Choosing moments to bound the energy of linear [3]phenylene in the extended Hubbard model

The molecule is C₁₈H₁₀, with the SMILES C1=CC=C2C(=C1)C1=CC3=C4C=CC=CC4=C3C=C21. Its 18 carbons, numbered in that order, have one π orbital each, and the 22 bonds are 1–2–3–4–5–6, 7–8–…–18, 1–6, 4–18, 5–7, 7–18, 9–16 and 10–15. The Hamiltonian is H = −t Σ hᵢⱼ + U Σ nᵢ↑nᵢ↓ + V Σ (nᵢ − 1)(nⱼ − 1), where hᵢⱼ = Σσ (c†ᵢσ cⱼσ + h.c.) hops along a bond. Here t = 1, U = 4 and V = 1.5 on the bonds, so energies are in units of t.

E₀ is the lowest energy of this finite lattice model with 18 π electrons. Which of 11 families of constraints raise a lower bound on it most cheaply?

Bounds are rounded outwards (lower ones down, upper ones up). Unless stated otherwise, gaps and percentages come from the printed numbers.

The Hückel levels are ±2.635, ±2.356, ±1.721, ±1.477, ±1.328, ±1.095, ±0.829, ±0.801 and ±0.262, so 18 free electrons close a shell below a gap of 0.524, at a total of −25.01. With the interaction, the best determinant found, which breaks spin symmetry with |n↑ − n↓| up to 0.55, gives E₀ ≤ −13.393, and a matrix-product state of bond dimension 200 gives E₀ ≤ −15.414. Their difference, 2.021, serves as the correlation energy.

A ground state makes the matrix ⟨A†B⟩ positive semidefinite for A, B in any list of operators, and has ⟨A†(Σnᵢ − 18)⟩ = 0, so the least ⟨H⟩ under these conditions is a lower bound. The first list has 1, cᵢσ, nᵢ, nᵢ↑nᵢ↓, cᵢ↑cᵢ↓, the spins Sᵢ and their adjoints. Averaging over spin rotations, particle–hole conjugation and the four permutations of the atoms that preserve H leaves 210 unknown moments, and the bound is −25.011, which up to rounding is no better than dropping the interaction. No state has the optimal moments found. They make atom 1 empty, single and double with probabilities p₀ = 0.000, p₁ = 1.000 and p₂ = 0.000, for which Cauchy–Schwarz limits √(⟨h₁₂⟩² + ⟨h₁₆⟩²) to √(8p₁)(√p₀ + √p₂) = 0.00, yet they have √(1.390² + 1.229²) = 1.86.

At atom 4 the equations of motion are
  [c₄↑, H] = −c₃↑ − c₅↑ − c₁₈↑ + 4n₄↓c₄↑ + φc₄↑,
  [n₄↓c₄↑, H] = 4n₄↓c₄↑ + φn₄↓c₄↑ − (n₄↓c₃↑ − S⁻₄c₃↓ + c†₃↓c₄↑c₄↓) − (n₄↓c₅↑ − S⁻₄c₅↓ + c†₅↓c₄↑c₄↓) − (n₄↓c₁₈↑ − S⁻₄c₁₈↓ + c†₁₈↓c₄↑c₄↓),
where φ = 1.5(n₃ − 1) + 1.5(n₅ − 1) + 1.5(n₁₈ − 1) is the potential of the other atoms.
They suggest some of these 11 candidates, each taken together with adjoints, spin-rotated images and i ↔ j:
- Hubbard operators: nᵢ↓cᵢ↑ on the 18 atoms
- spin-flip hops: c†ᵢ↑cⱼ↓ on the 22 bonds
- triplet pairs: cᵢ↑cⱼ↑ on the 22 bonds
- spin-dressed electrons: Sᶻᵢcⱼ↑ + S⁻ᵢcⱼ↓ on the 22 bonds
- charge-dressed electrons: nᵢcⱼ↑ on the 22 bonds
- pair-dressed holes: c†ⱼ↓cᵢ↑cᵢ↓ on the 22 bonds
- spin twists: Sᵢ×Sⱼ on the 22 bonds
- assisted hops: Σσ (nᵢ,−σ − ½)c†ᵢσ cⱼσ on the 22 bonds
- distant pair dressings: c†ₖ↓cᵢ↑cᵢ↓ on the 30 pairs i, k two bonds apart
- distant pairs: cᵢσ cₖσ′ on the 30 pairs i, k two bonds apart
- two-site density matrices: ρ ⪰ 0 on the 22 bonds

Each round tries every candidate left. The table gives the share of the remaining gap that it closes, and in brackets the moments that it adds. Of those that close at least 2% and a third of the round's largest share, the best per added moment is kept. A row ends when its family is kept, and too large means over 3500 moments. Nothing tried in round 6 reaches 2%, so we stop there. Figures for sets whose bounds aren't printed use unrounded values.

candidate | round 1 | round 2 | round 3 | round 4 | round 5 | round 6
Hubbard operators | 13% (61)
spin-flip hops | 0% (138) | 0% (138) | 0% (138) | 0.1% (129) | 0.1% (120) | 0.1% (120)
triplet pairs | 0% (69) | 0% (69) | 0% (69) | 0% (60) | 0% (60) | 0% (60)
spin-dressed electrons | 0% (212) | 1% (293) | 19% (490)
charge-dressed electrons | 35% (212) | 76% (293)
pair-dressed holes | 4% (197) | 0.3% (285) | 17% (490) | 20% (687)
spin twists | 0% (69) | 0% (69) | 0% (69) | <0.1% (69) | <0.1% (69) | 0% (69)
assisted hops | 6% (658) | 1% (651) | 0% (617) | <0.1% (608) | 0% (599) | too large
distant pair dressings | 0% (362) | 3% (482) | 6% (774) | 5% (1028) | 6% (1286)
distant pairs | 0% (376) | 0% (361) | 0% (361) | 0% (361) | 0% (331) | 0% (283)
two-site density matrices | 4% (7) | 3% (0) | 0% (0) | 0% (0) | 0% (0) | 0% (0)

round | added | moments | largest block | seconds for the kept set | E₀ ≥ | gap/correlation energy
1 | Hubbard operators | 271 | 10 | 0.2 | −23.797 | 415%
2 | charge-dressed electrons | 564 | 21 | 0.5 | −17.465 | 101%
3 | spin-dressed electrons | 1054 | 32 | 2.9 | −17.078 | 82%
4 | pair-dressed holes | 1741 | 43 | 7.7 | −16.738 | 66%
5 | distant pair dressings | 3027 | 58 | 25 | −16.655 | 61%

The spin-dressed electrons work together with the charge-dressed electrons: they raise the bound by 0.074 in round 2, but by 0.387 in round 3. Leaving one family out of the final set multiplies its gap by 2.9 (Hubbard operators), 5.4 (charge-dressed electrons), 1.21 (spin-dressed electrons), 1.27 (pair-dressed holes) and 1.07 (distant pair dressings).

Here are some uncertified moments of the optima found, beside the symmetry-averaged trial state's. Spin correlations are left out where the energy needn't fix them yet.

moment | round 1 | round 2 | round 5 | trial state
⟨n₁↑n₁↓⟩ | 0.196 | 0.160 | 0.165 | 0.170
⟨n₃↑n₃↓⟩ | 0.210 | 0.167 | 0.173 | 0.174
⟨n₄↑n₄↓⟩ | 0.280 | 0.197 | 0.208 | 0.186
⟨n₇↑n₇↓⟩ | 0.282 | 0.201 | 0.212 | 0.188
⟨n₈↑n₈↓⟩ | 0.220 | 0.183 | 0.188 | 0.180
⟨h₁₂⟩ | 1.350 | 1.174 | 1.182 | 1.274
⟨h₁₆⟩ | 1.221 | 1.163 | 1.154 | 1.115
⟨h₃₄⟩ | 1.349 | 1.153 | 1.166 | 1.271
⟨h₄₅⟩ | 1.088 | 0.880 | 0.894 | 1.030
⟨h₄,₁₈⟩ | 0.572 | 0.718 | 0.687 | 0.425
⟨h₇₈⟩ | 1.276 | 1.143 | 1.151 | 1.187
⟨h₇,₁₈⟩ | 1.120 | 0.868 | 0.893 | 1.091
⟨S₁·S₂⟩ | – | – | −0.286 | −0.291
⟨S₁·S₆⟩ | – | – | −0.270 | −0.226
⟨S₃·S₄⟩ | – | – | −0.251 | −0.278
⟨S₄·S₅⟩ | – | – | −0.126 | −0.187
⟨S₄·S₁₈⟩ | – | – | −0.075 | −0.044
⟨S₇·S₈⟩ | – | – | −0.227 | −0.243

With the multipliers checked in interval arithmetic, the families kept give −16.655 ≤ E₀ ≤ −15.414. For other values of V, here is the bracket with the first list and Hubbard operators, and the share of it that one more family closes.

V | 0 | 0.5 | 1 | 2 | 4
E₀ ≤ | −11.900 | −12.819 | −13.928 | −18.936 | −55.779
E₀ ≥ | −13.824 | −16.211 | −19.358 | −29.802 | −63.393
spin-flip hops | 0% | 0% | 0% | 0% | 0%
triplet pairs | 0% | 0% | 0% | 0% | 0%
spin-dressed electrons | 51% | 20% | 5% | 1% | 4%
charge-dressed electrons | 16% | 54% | 70% | 75% | 82%
pair-dressed holes | 5% | 2% | 1% | 0.3% | 4%
spin twists | 0% | 0% | 0% | 0% | 0%
assisted hops | 0% | <0.1% | 0.1% | 0.5% | 0.1%
distant pair dressings | 3% | 15% | 7% | 4% | 17%
distant pairs | 0% | 0% | 0% | 0% | 0%
two-site density matrices | 0% | 0.4% | 1% | 3% | 2%